The order of the low levels of Li₂⁴⁺ beside two charges −1 (60° rhombus, R = 0.8 bohr)

Two electrons move in the continuum around fixed point charges: X(1), Li(1), X(2) and Li(2) go round a rhombus of side R, whose angle at X(1) is 60°, where R = 0.8. In atomic units Ĥ = h₁ + h₂ + 1/r₁₂, with h = −∇²/2 + 1/r_X(1) − 3/r_Li(1) + 1/r_X(2) − 3/r_Li(2). Energies omit the Coulomb energy among the centres, −4·3/0.8 + 9/0.8 + 1/1.386 ≈ −3.028. The point group is D2h, with X(1) at (0.69, 0, 0), Li(1) at (0, 0.40, 0), X(2) at (−0.69, 0, 0) and Li(2) at (0, −0.40, 0). Levels are numbered 1¹Ag, 2¹Ag, … in each sector. How much of their order can be proved?

Bounds are rounded outwards (lower ones down, upper ones up). Gaps come from the printed numbers.

The states of h below −0.43 are counted by the eigenvalues above 1 of its Birman–Schwinger kernel. Expanding that in 2024 Sturmians, with a bound on the rest, shows that eigenvalue number 31 is at most 0.973, so there are only 30: 8×ag + 5×b₂u + 5×b₁u + 5×b₃u + 2×b₃g + 2×b₁g + 2×b₂g + au. Gaussian orbitals |i⟩ approximate those, and b₂u + b₁u + b₃g + 2×ag + b₃u + b₁g more allow for correlation. Bounds on their residuals prove h ≥ Σ eᵢ|i⟩⟨i| − 0.43(1 − P), where P projects on all 37. These are the main ones used below, with their radius about the centre of |charge|, their mean inverse distance from each kind of centre (which shows where they sit) and their e:

orbital | √⟨r²⟩ | ⟨1/r_X(1)⟩ | ⟨1/r_Li(1)⟩ | e
1ag | 0.594 | 1.28 | 2.29 | −6.530
1b₂u | 0.806 | 1.08 | 2.07 | −3.994
1b₁u | 1.40 | 0.80 | 0.91 | −1.971
2ag | 1.91 | 0.62 | 0.72 | −1.711
1b₃u | 1.7 | 0.84 | 0.78 | −1.605
2b₂u | 2.5 | 0.49 | 0.60 | −1.228

Without repulsion a configuration has its bare energy, the sum of its e. A state with an electron outside P is only known to lie above −6.530 − 0.43 = −6.960, a ceiling on every bound from these orbitals. Bazley's projection restores part of the repulsion: by Cauchy–Schwarz, 1/r₁₂ is at least the operator that is (Q r₁₂ Q)⁻¹ on a set Q of configurations and 0 elsewhere, so that replacement lowers every level. Here Q holds all 1369 products, and the true Ĥ in the same space gives upper bounds (23 s). Each gap is relative to the level's distance below the one-electron ion at −6.528.

level | leading configuration (uncertified) | its bare energy | lower | upper | gap
1¹Ag | (1ag)² 98% | −6.530 − 6.530 = −13.060 | −11.530 | −11.417 | 2.3%
1³B₂u | 1ag 1b₂u over 99% | −6.530 − 3.994 = −10.524 | −9.524 | −9.498 | 0.88%
1¹B₂u | 1ag 1b₂u 95% | −6.530 − 3.994 = −10.524 | −8.889 | −8.716 | 7.9%
1³B₁u | 1ag 1b₁u 95% | −6.530 − 1.971 = −8.501 | −7.750 | −7.728 | 1.8%
1¹B₁u | 1ag 1b₁u 90% | −6.530 − 1.971 = −8.501 | −7.681 | −7.638 | 3.9%
1³Ag | 1ag 2ag 96% | −6.530 − 1.711 = −8.241 | −7.663 | −7.649 | 1.2%
2¹Ag | 1ag 2ag 91% | −6.530 − 1.711 = −8.241 | −7.613 | −7.579 | 3.2%
1³B₃u | 1ag 1b₃u 92% | −6.530 − 1.605 = −8.135 | −7.491 | −7.471 | 2.1%
1¹B₃u | 1ag 1b₃u 87% | −6.530 − 1.605 = −8.135 | −7.459 | −7.430 | 3.2%
2³B₂u | 1ag 2b₂u 92% | −6.530 − 1.228 = −7.758 | −7.300 | −7.281 | 2.5%
2¹B₂u | 1ag 2b₂u 81% | −6.530 − 1.228 = −7.758 | −7.267 | −7.223 | 6.3%

The same calculation puts every other level at −7.079 or above, so exactly 6·1 + 5·3 = 21 states lie lower, counting each level's spin and spatial degeneracy. The proved order is 1¹Ag < 1³B₂u < 1¹B₂u < 1³B₁u < {1¹B₁u, 1³Ag} < 2¹Ag < 1³B₃u < 1¹B₃u < 2³B₂u < 2¹B₂u, with overlapping enclosures in braces.

Separate Temple–Lehmann bounds with correlated Gaussians narrow 1¹Ag to [−11.4258312, −11.4258131], 1³B₂u to [−9.5012403, −9.5011999] and 1¹B₂u to [−8.740249, −8.740123].

Where one configuration makes up at least half of both a triplet and a singlet of the same symmetry, the best of these enclosures test Hund's rule. The means are those of the pure configuration in each spin:

configuration | levels | ⟨r₁₂⟩ | ⟨1/r₁₂⟩ | singlet − triplet | lower level
1ag 1b₂u | 1³B₂u, 1¹B₂u | 1.10, 0.707 | 1.04, 1.96 | [0.7609509, 0.7611173] | triplet
1ag 1b₁u | 1³B₁u, 1¹B₁u | 1.45, 1.35 | 0.822, 0.977 | [0.047, 0.112] | triplet
1ag 2ag | 1³Ag, 2¹Ag | 1.87, 1.85 | 0.624, 0.728 | [0.036, 0.084] | triplet
1ag 1b₃u | 1³B₃u, 1¹B₃u | 1.67, 1.60 | 0.722, 0.812 | [0.012, 0.061] | triplet
1ag 2b₂u | 2³B₂u, 2¹B₂u | 2.37, 2.36 | 0.508, 0.572 | [0.014, 0.077] | triplet